Casimir bounds for V₇ as a 7-site fragment of the face-centred cubic lattice

Sites 1, 2, 3, 4, 6, 7 are V³⁺ (s = 1); site 5 is V⁴⁺ (s = 1/2). H = Σ J Sᵢ·Sⱼ over 8 bonds (model values, cm⁻¹):
J = 30 on 1–2, 3–6, 4–6, 6–7
J = 20 on 2–5, 3–5, 4–5, 5–6
Bound E₀, the lowest of its 1458 energies, by splitting H into solvable pieces.

Bounds are rounded outwards (lower ones down, upper ones up). Gaps, the slack and its shares come from the printed numbers.

If H is a sum of pieces, E₀ is at least the sum of their lowest eigenvalues. S(A) sums the spins on the sites A, so S(A)² = Σ s(s+1) + 2Σ Sᵢ·Sⱼ. Two such spins of sizes a and b, coupled to c (written a ⊗ b → c), have S(A)·S(B) = [c(c+1) − a(a+1) − b(b+1)]/2. Images are under (3 4).

Minimizing each bond, E₀ ≥ −4×30×1×(1 + 1) − 4×20×(1/2)×(1 + 1) = −320. That would need S₆·S(3,4,5,7) = −3×2 − 1 = −7, below its minimum −4.5.

A star is a site with some of its neighbours. A linear program shares the couplings among stars:
  20 S₅·S(2,3,4,6) ≥ −20×(1/2)×(4 + 1) = −50
  30 S₆·S(3,4,7) ≥ −30×1×(3 + 1) = −120
  30 S₁·S₂ ≥ −30×1×(1 + 1) = −60
So E₀ ≥ −50 − 120 − 60 = −230. No weights do better: ⟨Sᵢ·Sⱼ⟩ = −2 on 1–2; −0.5 on 2–5, 5–6; −0.75 on 3–5, 4–5; −1.5 on 3–6, 4–6; −1 on 6–7 obeys all such inequalities at this energy. But it makes S(3,5,6)² = 4.75 + 2×(−0.75 − 1.5 − 0.5) = −0.75, below its minimum 0.75.

Adding triangles:
  10 S₆·S(3,4,7) ≥ −10×1×(3 + 1) = −40
  20 S₂·S(1,5) ≥ −20×1×(3/2 + 1) = −50
  5 S(3,5,6)² ≥ 5×(1/2)×(3/2) = 3.75; likewise S(4,5,6)²
  10 S₅·S(3,4) ≥ −10×(1/2)×(2 + 1) = −15
  10 S₆·S(3,7) ≥ −10×1×(2 + 1) = −30; likewise S₆·S(4,7)
  10 S₁·S₂ ≥ −10×1×(1 + 1) = −20
Pairs in several pieces get their full J: 20 + 10 = 30 on 1–2; 2×10 = 20 on 3–5, 5–6; 3×10 = 30 on 3–6, 6–7 (and pairs equivalent by symmetry). Subtract the squares' s(s+1) terms, 20×2 + 10×0.75 = 47.5. So E₀ ≥ −40 − 50 + 2×3.75 − 15 − 2×30 − 20 − 47.5 = −225. Bicliques such as S(3,4)·S(5,6) gain nothing.

S(A)², S(B)² and S(A)·S(B) commute, so mixed pieces are solvable too, bonded or not:
  30 S₆·S(3,4,5,7) + 6 S(3,4,5,7)² is least at 1 ⊗ 5/2 → 3/2: 30×(−3.5) + 6×8.75 = −52.5
  −12 S₇·S(3,4,5) + 4 S(3,4,5)² is least at 1 ⊗ 3/2 → 5/2: −12×1.5 + 4×3.75 = −3
  10 S(1,2,5)² ≥ 10×(1/2)×(3/2) = 7.5
  10 S₁·S₂ ≥ −10×1×(1 + 1) = −20
  −20 S₁·S₅ ≥ −20×1×(1/2) = −10
  −20 S₃·S₄ ≥ −20×1×1 = −20
  −10 S₅·S₆ ≥ −10×(1/2)×1 = −5
Pairs in several pieces get their full J: 20 + 10 = 30 on 1–2; 20 − 20 = 0 on 1–5; 12 + 8 − 20 = 0 on 3–4; 12 + 8 = 20 on 3–5; 12 − 12 = 0 on 3–7, 5–7; 30 − 10 = 20 on 5–6. Subtract the squares' s(s+1) terms, 46×2 + 20×0.75 = 107. So E₀ ≥ −52.5 − 3 + 7.5 − 20 − 10 − 20 − 5 − 107 = −210.

Any state's mean energy bounds E₀ from above. A collinear state with 2, 3, 4, 7 down frustrates 5–6 and gives −4×30 − 3×10 + 10 = −140. In a coupled state Sᵢ acts as gᵢS(A) (projection theorem), with g = 1 at first. Joining A to B adds the energy K times the product S(A)·S(B), where K = Σ J gᵢgⱼ over the bonds between them:
  Align S(3,4) to 2: g = 1/2.
  S₁ with S₂, 1 ⊗ 1 → 0: product (0 − 2 − 2)/2 = −2, K = 30, energy −60.
  S(3,4) with S₅, 2 ⊗ 1/2 → 3/2: product (3.75 − 6 − 0.75)/2 = −1.5, K = 2×20×(1/2) = 20, energy −30; g scales by (6 − 1.5)/3.75 = 6/5 and −1/5.
  S(3,4,5) with S₇, 3/2 ⊗ 1 → 5/2: product (8.75 − 3.75 − 2)/2 = 1.5, K = 0, energy 0; g scales by (3.75 + 1.5)/8.75 = 3/5 and 2/5.
  S(3,4,5,7) with S₆, 5/2 ⊗ 1 → 3/2: product (3.75 − 8.75 − 2)/2 = −3.5, K = 2×30×(9/25) + 20×(−3/25) + 30×(2/5) = 31.2, energy −109.2.
So E₀ ≤ −60 − 30 − 109.2 = −199.2, with S = 3/2 carried by S(3…7).

method | certified E₀ | relative gap to −203.56
8 bonds | ≥ −320.00 | 57%
+ 25 stars | ≥ −230.00 | 13%
+ 2 triangles | ≥ −225.00 | 11%
+ 1 biclique | ≥ −225.00 | 11%
7 pieces as above | ≥ −210.00 | 3.2%
SDP, ⟨O†O⟩ ≥ 0 for O linear in the spins (16 moments, <0.1 s) | ≥ −288.99 | 42%
SDP, O quadratic (151 moments, <0.1 s) | ≥ −204.05 | 0.24%
collinear | ≤ −140.00 | 31%
coupled | ≤ −199.20 | 2.1%
diagonalization (blocks ≤ 76, <0.1 s) | −203.57 to −203.56 | 0

Uncertified ⟨Sᵢ·Sⱼ⟩, averaged over images, in the ground state (coupled state in brackets): −1.912 (−2.000) on 1–2, −0.424 (0.000) on 2–5, −0.682 (−0.750) on 3–5, −1.291 (−1.260) on 3–6, 0.413 (0.420) on 5–6, −1.374 (−1.400) on 6–7. The last split's slack, −203.56 + 210 = 6.44, divides among its pieces by how far their means in that state (from unrounded correlations) exceed their minima:
piece | mean | minimum | share with images
−20 S₁·S₅ | −6.89 | −10 | 48%
10 S₁·S₂ | −19.12 | −20 | 14%
−10 S₅·S₆ | −4.13 | −5 | 14%
30 S₆·S(3,4,5,7) + 6 S(3,4,5,7)² | −51.78 | −52.5 | 11%
−12 S₇·S(3,4,5) + 4 S(3,4,5)² | −2.31 | −3 | 11%
10 S(1,2,5)² | 7.66 | 7.5 | 2%
−20 S₃·S₄ | −20 | −20 | 0%

Diagonalization finds S = 3/2 for the ground state. It puts other total spins, led by 5/2, above −184.39, so at least 19.17 cm⁻¹ higher.